An exciton in a polarizable monolayer in a magnetic field

The Rytova–Keldysh attraction with screening length r₀ = 2 is v = ∫₀^∞ e^(−t) dt/√(r² + 4t²). In excitonic units the relative motion in the continuum plane has H = −½∇² + V, with V = −v + 0.005r² for equal masses and zero pseudomomentum in a field B = 0.2. Enclose E, the lowest level with angular momentum m = 3.

Bounds are rounded outwards (lower ones down, upper ones up), and coefficients so as to lower each tangent and raise the parabola. Gaps and percentages come from the printed numbers.

On radial functions, with measure r dr, H = −½(d²/dr² + (1/r)d/dr) + 4.5/r² + V. Near 0, v ≈ 0.5 ln(2.246/r) + 0.25r, and far out v ≈ 1/r − 4/r³. Since V ≥ −1/r, the Coulomb level with no nodes, n = 7/2, gives E ≥ −1²/(2·3.5²) = −2/49. V is convex in 1/r, so it lies above its tangent at r = 5.2, 0.3835 − 2.207/r. Hence E ≥ 0.3835 − 2.207²/(2·3.5²) ≥ 0.1846. V is concave in r², so it lies below the parabola −0.2309 + 0.007113r² that touches at r = 5.8. Its frequency is ω = √0.014226, so E ≤ −0.2309 + 4ω ≤ 0.2462.

The positive function ψ = r³ (r + 59)^(377.6) exp(−6.53r) has
  Hψ/ψ = V − 21.32045 + 0.455/r + 2488.128/(r + 59) − 71102.08/(r + 59)².
Interval arithmetic shows that this exceeds 0.229 everywhere, so by Barta's theorem E does too.
Some values, each from the unrounded v:
r | r·v | V | tangent | parabola | Hψ/ψ
0.2 | 0.251 | −1.25 | −10.7 | −0.231 | 1.44
0.6 | 0.470 | −0.781 | −3.29 | −0.228 | 0.388
1 | 0.592 | −0.587 | −1.82 | −0.224 | 0.266
3 | 0.835 | −0.233 | −0.352 | −0.167 | 0.232
4 | 0.881 | −0.140 | −0.168 | −0.117 | 0.233
6 | 0.930 | 0.0249 | 0.0157 | 0.0252 | 0.230
8 | 0.955 | 0.201 | 0.108 | 0.224 | 0.234
10 | 0.968 | 0.403 | 0.163 | 0.480 | 0.254
30 | 0.996 | 4.47 | 0.310 | 6.17 | 2.14

Temple's E ≥ ⟨H⟩ − variance/(ρ − ⟨H⟩) needs a floor ρ under all but one level of m = 3. The tangent at r = 6.4, with n = 9/2, gives 0.5999 − 3.466²/(2·4.5²) ≥ 0.3032. Counting nodes in a staircase below V gives ρ = 0.437. The trial φ = r³ (1 + 0.86r)exp(−0.86r) has Hφ = r³ (2.9584 − 0.318028r)exp(−0.86r) + Vφ, so ⟨H⟩ ≈ 0.2465 − 0.1793 + 0.1735 = 0.2407, the first term being kinetic, with variance 0.00436. Subtracting 0.00436/0.196 gives E ≥ 0.218.

Lehmann's and Ritz's bounds from r³ (1 + αr)exp(−αr), with a geometric sequence of α chosen afresh in each row. The moments (uncertified) are Ritz's, and the variance is that of the mixture with the highest Temple bound. Gaps are relative to the last ⟨v⟩.
functions | first α | ratio | ⟨r⟩ | ⟨v⟩ | variance | lower | upper | gap/⟨v⟩ | seconds, given the α
1 | 0.86 | – | 5.60 | 0.179 | 0.0044 | 0.218 | 0.241 | 0.13 | 0.004
2 | 1 | 1.2 | 5.56 | 0.177 | 0.0015 | 0.2276 | 0.2342 | 0.038 | 0.005
3 | 0.75 | 1.2 | 5.56 | 0.176 | 6.4e-4 | 0.2300 | 0.2328 | 0.016 | 0.006
5 | 0.9 | 1.2 | 5.56 | 0.176 | 1.8e-4 | 0.23164 | 0.23208 | 0.0025 | 0.007
8 | 0.6 | 1.2 | 5.56 | 0.176 | 2.0e-5 | 0.231950 | 0.231998 | 2.7e-4 | 0.01
12 | 0.5 | 1.2 | 5.56 | 0.176 | 7.7e-7 | 0.2319895 | 0.2319925 | 1.7e-5 | 0.01
17 | 0.3 | 1.2 | 5.56 | 0.176 | 1.3e-7 | 0.23199156 | 0.23199211 | 3.1e-6 | 0.02

So 0.23199156 ≤ E ≤ 0.23199211. Half of the variance comes from r < 5.2 with one function, and from r < 7.8 with 17. Relative to ⟨v⟩, the earlier lower bounds fall short of the best upper one by 155% (Coulomb), 27% (tangent) and 1.7% (Barta).

Some low levels:
m, level | tangent | parabola | lower | upper
0, 1 | −0.4743 | −0.2358 | −0.35754 | −0.35752
1, 1 | −0.1114 | −0.0214 | −0.06383 | −0.06381
0, 2 | −0.1114 | 0.122 | 0.03295 | 0.03298
2, 1 | 0.0533 | 0.122 | 0.09956 | 0.09959
1, 2 | 0.0533 | 0.2462 | 0.18869 | 0.18872
0, 3 | 0.0533 | 0.3626 | 0.28004 | 0.28017
So 2p lies at least 0.0967 below 2s.